A sum of squares for a cluster–Ising model on a triangle

Each site has a spin ½ with Pauli matrices X, Y, Z, and a string is a product of these. Enclose the lowest eigenvalue E₀ of
  (a) H = −X₁Z₂Z₃ − 2Z₁X₂Z₃ − 2Z₁Z₂X₃ − Z₁Z₂ − 2Z₁Z₃ − 4Z₂Z₃
  (b) H = −2X₁Z₂Z₃ − Z₁X₂Z₃ − 2Z₁Z₂X₃ + 3Z₁Z₂ − 3Z₁Z₃ + 3Z₂Z₃

Bounds are rounded outwards (lower ones down, upper ones up). Unless stated otherwise, percentages come from the rounded numbers as printed.

(a) Giving each term its own lowest eigenvalue, E₀ ≥ −12. The aim is to write the energy as a constant plus squares A†A, whose means cannot be negative. In A†A, two strings with real coefficients leave a cross term only if they commute, and a relative factor i reverses that. Take
  A₁ = 10Z₁Z₂ − 8Z₂Z₃ − 6X₃ − 3iY₁Z₂
    A₁†A₁ = 209 − 160Z₁Z₃ − 120Z₁Z₂X₃ − 60X₁
  A₂ = 2 − 3Z₁Z₂ − 2X₁ − 12iY₁Z₂ + 10iY₁Z₃ − 5iX₁Y₂Z₃
    A₂†A₂ = 286 − 60Z₁Z₂ + 64X₁ − 60X₁Z₂Z₃ + 40Z₁Z₃ − 240Z₂Z₃ − 120Z₁X₂Z₃
Let W = A₁†A₁ + A₂†A₂, and compare it with the energy term by term:
operator | coefficient in W | in 60H
X₁Z₂Z₃ | −60 | −60
Z₁X₂Z₃ | −120 | −120
Z₁Z₂X₃ | −120 | −120
Z₁Z₂ | −60 | −60
Z₁Z₃ | −160 + 40 = −120 | −120
Z₂Z₃ | −240 | −240
X₁ | −60 + 64 = 4 | 0
1 | 209 + 286 = 495 | 0
So 60H = W − 495 − 4X₁. As ⟨W⟩ ≥ 0 and no string's mean exceeds 1 in size, E₀ ≥ (−495 − 4)/60 = −499/60 ≥ −8.3167.

For an upper bound, take the state (unnormalized, with Z = 1 on ↑):
  4|↑↑↑⟩ + |↑↑↓⟩ + |↑↓↑⟩ − |↑↓↓⟩ + |↓↑↑⟩ − |↓↑↓⟩ − |↓↓↑⟩ − 4|↓↓↓⟩ on sites 1, 2 and 3, with ⟨Z₁Z₂⟩ = ⟨Z₁Z₃⟩ = ⟨Z₂Z₃⟩ = 15/19, ⟨X₁Z₂Z₃⟩ = ⟨Z₁X₂Z₃⟩ = ⟨Z₁Z₂X₃⟩ = 10/19
This gives ⟨H⟩ = −10/19 − 2·(10/19) − 2·(10/19) − 15/19 − 2·(15/19) − 4·(15/19) = −155/19 ≤ −8.1578.

Hence −8.3167 ≤ E₀ ≤ −8.1578, a gap of 1.9% of the trial energy's depth below the spectrum's mean (at 0). Numerically (uncertified) E₀ ≈ −8.1789, so the lower bound has 87% of the slack. Of the unrounded lower bound's slack in the ground state, in shares rounded to add up, the squares in turn hold 26%, 43%, and the leftover terms 31%.

(b) Term by term, E₀ ≥ −14. H is unchanged by the site permutation (1 3). Average the ground state over the group that this generates, and write ≃ between operators that then have equal means. Then H ≃ −4Z₁Z₂X₃ − Z₁X₂Z₃ + 6Z₁Z₂ − 3Z₁Z₃. Take
  A₁ = 3 − 3Z₁X₂Z₃ − 9Z₁Z₃ − 7Z₂Z₃ + 4iY₁Z₂ + 4iY₂Z₃
    A₁†A₁ = 180 − 18Z₁X₂Z₃ − 54Z₁Z₃ − 42Z₂Z₃ − 2X₂ + 150Z₁Z₂ − 72X₁Z₂Z₃ ≃ 180 − 18Z₁X₂Z₃ − 54Z₁Z₃ + 108Z₁Z₂ − 2X₂ − 72Z₁Z₂X₃
Let W = A₁†A₁:
operator | in W | in 18H
Z₁Z₂X₃ | −72 | −72
Z₁X₂Z₃ | −18 | −18
Z₁Z₂ | 108 | 108
Z₁Z₃ | −54 | −54
X₂ | −2 | 0
1 | 180 | 0
So 18H ≃ W − 180 + 2X₂. Thus E₀ ≥ (−180 − 2)/18 = −91/9 ≥ −10.1112.

For an upper bound, take the state:
  |↑↑↑⟩ + |↑↑↓⟩ + 6|↑↓↑⟩ − |↑↓↓⟩ + |↓↑↑⟩ − 6|↓↑↓⟩ − |↓↓↑⟩ − |↓↓↓⟩ on sites 1, 2 and 3, with ⟨Z₁Z₂⟩ = ⟨Z₂Z₃⟩ = −35/39, ⟨Z₁Z₃⟩ = 35/39, ⟨X₁Z₂Z₃⟩ = ⟨Z₁X₂Z₃⟩ = ⟨Z₁Z₂X₃⟩ = 14/39
This gives ⟨H⟩ = −2·(14/39) − 14/39 − 2·(14/39) + 3·(−35/39) − 3·(35/39) + 3·(−35/39) = −385/39 ≤ −9.8717.

Hence −10.1112 ≤ E₀ ≤ −9.8717, a gap of 2.4% of the trial energy's depth below the spectrum's mean (at 0). Numerically E₀ ≈ −9.9009, so the lower bound has 88% of the slack.